Lehmann's bounds on two ¹Σ⁺ levels of BeHeH⁵⁺ (line, R = 0.6 bohr)

Two electrons move in the continuum around fixed nuclei: Be, He and H lie on a line in that order, with spacing R, where R = 0.6. In atomic units Ĥ = h₁ + h₂ + 1/r₁₂, with h = −∇²/2 − 4/r_Be − 2/r_He − 1/r_H. Energies omit the nuclear repulsion, 2/0.6 + 8/0.6 + 4/1.2 = 20. The point group is C∞v, of whose rotations about the z axis only multiples of 45° are used to sort the states. In the sector ¹Σ⁺ (totally symmetric), the levels are E₀ ≤ E₁ ≤ …, with each multiplet counted once. Enclose the lowest few together.

Energy bounds are rounded outwards (lower ones and ρ down, upper ones up), and certified gaps are rounded up. The height above E₀ and its percentage come from the printed bounds.

The states of h below −1.96 are counted by the eigenvalues above 1 of its Birman–Schwinger kernel. Expanding that in 1518 Sturmians, with a bound on the rest, shows that eigenvalue number 15 is at most 0.943, so there are only 14: 6×σ + 3×π + δ. Gaussian orbitals |i⟩ approximate those, and 5×σ + 3×π + δ more allow for correlation. Bounds on their residuals prove h ≥ Σ eᵢ|i⟩⟨i| − 1.96(1 − P), where P projects on all 27. These are the main ones used below, with their radius about the centre of charge, their mean inverse distance from each kind of centre (which shows where they sit) and their e:

orbital | √⟨r²⟩ | ⟨1/r_Be⟩ | ⟨1/r_He⟩ | ⟨1/r_H⟩ | e
1σ | 0.491 | 3.86 | 1.99 | 0.94 | −12.415
2σ | 0.742 | 1.73 | 2.35 | 1.69 | −7.047
3σ | 1.35 | 1.14 | 0.99 | 0.73 | −4.173
4σ | 1.5 | 0.98 | 1.01 | 1.25 | −3.240
5σ | 1.8 | 0.77 | 0.83 | 0.71 | −2.829
6σ | 2.7 | 0.57 | 0.53 | 0.43 | −2.085

Without repulsion a configuration has its bare energy, the sum of its e. A state with an electron outside P is only known to lie above −12.415 − 1.96 = −14.375, a ceiling on every bound from these orbitals. Bazley's projection restores part of the repulsion: by Cauchy–Schwarz, 1/r₁₂ is at least the operator that is (Q r₁₂ Q)⁻¹ on a set Q of configurations and 0 elsewhere, so that replacement lowers every level.

Alone in Q, a configuration is lifted by 1/⟨r₁₂⟩, which is less than its true ⟨1/r₁₂⟩, while the others stay at their bare energies. The lowest few are:

sector | configuration | bare | ⟨r₁₂⟩ | bare + 1/⟨r₁₂⟩ | ⟨1/r₁₂⟩
¹Σ⁺ | (1σ)² | −12.415 − 12.415 = −24.830 | 0.5493 | −23.01 | 2.46
¹Σ⁺ | 1σ 2σ | −12.415 − 7.047 = −19.462 | 0.7898 | −18.20 | 1.79
¹Σ⁺ | 1σ 3σ | −12.415 − 4.173 = −16.588 | 1.250 | −15.79 | 1.12
¹Σ⁺ | 1σ 4σ | −12.415 − 3.240 = −15.655 | 1.509 | −14.99 | 0.948
¹Σ⁺ | 1σ 5σ | −12.415 − 2.829 = −15.244 | 1.670 | −14.65 | 0.761
¹Σ⁺ | 1σ 6σ | −12.415 − 2.085 = −14.500 | 2.485 | −14.10 | 0.560
¹Σ⁺ | (2σ)² | −7.047 − 7.047 = −14.094 | 0.8842 | −12.96 | 1.56

That projection supplies a ρ ≤ Eₙ. Take the lowest n Ritz functions ψ of K correlated Gaussians, with upper bounds λ and residuals r = (Ĥ − λ)ψ. If their matrix of (Ĥ − x)(Ĥ − ρ) has k negative eigenvalues, then at least k levels lie between x and ρ, so Eₙ₋ₖ > x. That is Lehmann's bound. Even with half its kinetic energy, h is certified to stay above −21. So with T the electrons' kinetic energy and any s > 0, Ĥ + c ≥ (T + s)/2 for c = 42 + s/2. Dividing the product by Ĥ + c gives a weighted bound, in which (ρ + c)μ takes the place of ‖r‖² when x is near λ, for a certified μ ≥ 2⟨r|(T + s)⁻¹|r⟩. For comparison, "one by one" estimates the gap from applying that to single functions from the top down, each taking as its ρ the better of the result for the level above and Bazley's bound on it.

¹Σ⁺ has 11·12/2 (σ⊗σ) + 6·7/2 (π⊗π) + 2·3/2 (δ⊗δ) = 90 configurations. With Q made from the lowest orbitals:

orbitals | size of Q | E₀ ≥ | E₁ ≥ | E₂ ≥
1 | 1 | −23.010 | −19.462 | −16.588
2 | 3 | −22.957 | −18.142 | −16.588
4 | 4 | −22.946 | −18.140 | −16.588
5 | 7 | −22.910 | −18.133 | −15.742
7 | 16 | −22.892 | −18.067 | −15.735
14 | 28 | −22.878 | −18.062 | −15.702
20 | 52 | −22.836 | −17.983 | −15.692
27 | 90 | −22.667 | −17.887 | −15.596

Take n = 2, ρ = −15.596, s = 10 and c = 47. In brackets is each Ritz value's gap to its weighted lower bound, with both rounded outwards:

K | λ₀ | λ₁ | seconds
8 | −22.383 (1.233) | −17.555 (5.153) | 0.3
16 | −22.480 (0.331) | −17.732 (1.616) | 0.6
32 | −22.505 (0.073) | −17.779 (0.399) | 1.4
64 | −22.5104 (0.0100) | −17.790 (0.055) | 3.6
128 | −22.51117 (0.00096) | −17.7919 (0.0053) | 11
256 | −22.51124 (0.00011) | −17.79204 (0.00064) | 39

At K = 256, the certified gaps compare with the estimates from the matrix's diagonal alone:

level | ‖r‖²/(ρ − λ) | unweighted gap | μ(ρ + c)/(ρ − λ) | weighted gap | one by one
E₀ | 1.82/6.91524 ≈ 0.26 | 0.27 | 2.41×10⁻⁵·31.404/6.91524 ≈ 0.00011 | 0.00011 | 0.00015
E₁ | 1.98/2.19604 ≈ 0.90 | 0.90 | 4.43×10⁻⁵·31.404/2.19604 ≈ 0.00063 | 0.00064 | 0.00063

level | leading configurations (uncertified) | best enclosure | height above E₀
E₀ | (1σ)² 98% | [−22.51135, −22.51124] | —
E₁ | 1σ 2σ 96% | [−17.79268, −17.79204] | [4.71856, 4.71931] (±0.0079%)